Lowest energy at 3 flux quanta per cell in a square lattice with plane group p4

A spinless charge in the infinite plane has H = (−i∇ − A)² + V, with

V = −0.3 C₁ + 0.3 C₂ − 0.1 C₃
C₁ = cos x + cos y
C₂ = cos x cos y
C₃ = cos(2x − y) + cos(x + 2y)

Lengths are in units of a/2π and energies of (2πħ/a)²/2m, for a square of side a. Reciprocal vectors G = (h, j) have integer entries, and |G|² = h² + j². The field B = curl A is uniform, and B times the cell's area is 2π × 3. Bound the bottom E₀ of the spectrum.

Bounds are rounded outwards (lower ones down, upper ones up) unless marked ≈, and the factors exp(−X/2) and √(1 − exp(−X)) below are rounded up. Percentages come from the printed numbers.

The cell's area is 4π², so B ≈ 0.47746483, and without V the Landau levels are (2n + 1)B. Term by term V ≥ −(0.3×2 + 0.3×1 + 0.1×2) = −1.1, and subdividing the cell proves V ≥ v = −0.501. Hence E₀ ≥ B + v ≥ −0.024. By the diamagnetic inequality, E₀ is also at least its value with no field, which plane waves put above −0.078. To mix the two, let K = (−i∇ − A)² ≥ B and write H = 0.8K + (0.2K + V). The bracket is at least the bottom of −0.2∇² + V, which plane waves put above −0.192. So E₀ ≥ 0.8B − 0.192 ≥ 0.189, better than either.

Let P project on the lowest Landau level. It turns a wave exp(iG·r) into exp(−X/2) times a unitary, with X = |G|²/2B. These are the waves of V and V²:

wave | G² | sum of coefficients' sizes ≤ | X | exp(−X/2) ≤
C₁ | 1 | 2 | 1.047 | 0.593
C₂ | 2 | 1 | 2.094 | 0.351
C₃ | 5 | 2 | 5.24 | 0.073
C₄ = cos 2x + cos 2y | 4 | 2 | 4.19 | 0.124
C₅ = cos(2x + y) + cos(x − 2y) | 5 | 2 | 5.24 | 0.073
C₆ = cos 2x cos 2y | 8 | 1 | 8.38 | 0.016
C₇ = cos 3x + cos 3y | 9 | 2 | 9.425 | 0.009
C₈ = cos(3x + y) + cos(x − 3y) | 10 | 2 | 10.5 | 0.006
C₉ = cos(3x − y) + cos(x + 3y) | 10 | 2 | 10.5 | 0.006
C₁₀ = cos(3x − 2y) + cos(2x + 3y) | 13 | 2 | 13.6 | 0.002
C₁₁ = cos(4x − 2y) + cos(2x + 4y) | 20 | 2 | 20.9 | 0.001

So ‖PVP‖ ≤ 0.6×0.593 + 0.3×0.351 + 0.2×0.073 = 0.4757. Each wave leaks out of the level with amplitude √(1 − exp(−X)), so the squared coupling to higher levels is at most (0.6×0.806 + 0.3×0.937 + 0.2×0.998)² ≤ 0.930. It's also at most ‖PV²P‖, and
V² = 0.1225 − 0.105 C₁ + 0.24 C₂ − 0.045 C₃ + 0.0975 C₄ − 0.06 C₅ + 0.0825 C₆ − 0.015 C₇ + 0.01 C₈ + 0.03 C₉ − 0.015 C₁₀ + 0.005 C₁₁
makes that at most 0.1225 + 0.21×0.593 + 0.24×0.351 + 0.09×0.073 + 0.195×0.124 + 0.12×0.073 + 0.0825×0.016 + 0.03×0.009 + 0.02×0.006 + 0.06×0.006 + 0.03×0.002 + 0.01×0.001 ≤ 0.373. The two blocks of H are at least B − 0.4757 ≥ 0.0017 and 3B + v ≥ 0.9313. The 2×2 matrix with that diagonal and squared coupling 0.373 gives E₀ ≥ −0.301, which is no improvement. From above, the level's Gaussian state damps each wave by exp(−X). Centred at (0, 0)π, where C₁ ≈ 2.00, C₂ ≈ 1.00 and C₃ ≈ 2.00, it gives E₀ ≤ 0.303.

The unitaries for (1, 0) and (0, 1) commute up to exp(±2πi × 1/3), so they reduce to 3×3 clock and shift matrices, times phases exp(iθ₁) and exp(iθ₂). Now let P keep N levels. At each θ, Ritz's method gives an upper bound. Any E < (2N + 1)B + v is a lower one if no eigenvalue falls below it on subtracting [PV²P − (PVP)²]/[(2N + 1)B + v − E] (Schur). The best state's energy is stationary in θ, so a grid of half-spacing δ misses it by at most ½Σ|V(G)|(|h| + |j|)²δ² ≈ 1.80δ², an allowance that the lower bounds include.

N | (2N + 1)B + v | E₀ ≥ | E₀ ≤ | width/(B − E₀) | allowance for θ | time
1 | 0.93 | 0.224 | 0.257 | 14% | 0.00068 | 0.4 s
2 | 1.89 | 0.242 | 0.255 | 5.7% | 7.5×10⁻⁵ | 0.4 s
4 | 3.80 | 0.2468 | 0.2503 | 1.5% | 7.5×10⁻⁵ | 0.4 s
8 | 7.62 | 0.24782 | 0.24805 | 0.10% | 8.4×10⁻⁶ | 0.9 s
20 | 19.08 | 0.2478628 | 0.2478713 | 0.0037% | 8.4×10⁻⁶ | 2.6 s

So 0.2478628 ≤ E₀ ≤ 0.2478713, and the lattice lowers the energy by between 0.2295935 and 0.2296021. The lowest level's upper bound alone finds 96% of the proved 0.2295935. At other fields:

flux quanta | B | E₀ | B − E₀
0 | 0 | [−0.078, −0.077] | [0.077, 0.078]
2 | 0.3183 | [0.115, 0.116] | [0.202, 0.204]
3 | 0.47746483 | [0.2478628, 0.2478713] | [0.2295935, 0.2296021]
6 | 0.9549 | [0.673, 0.674] | [0.280, 0.282]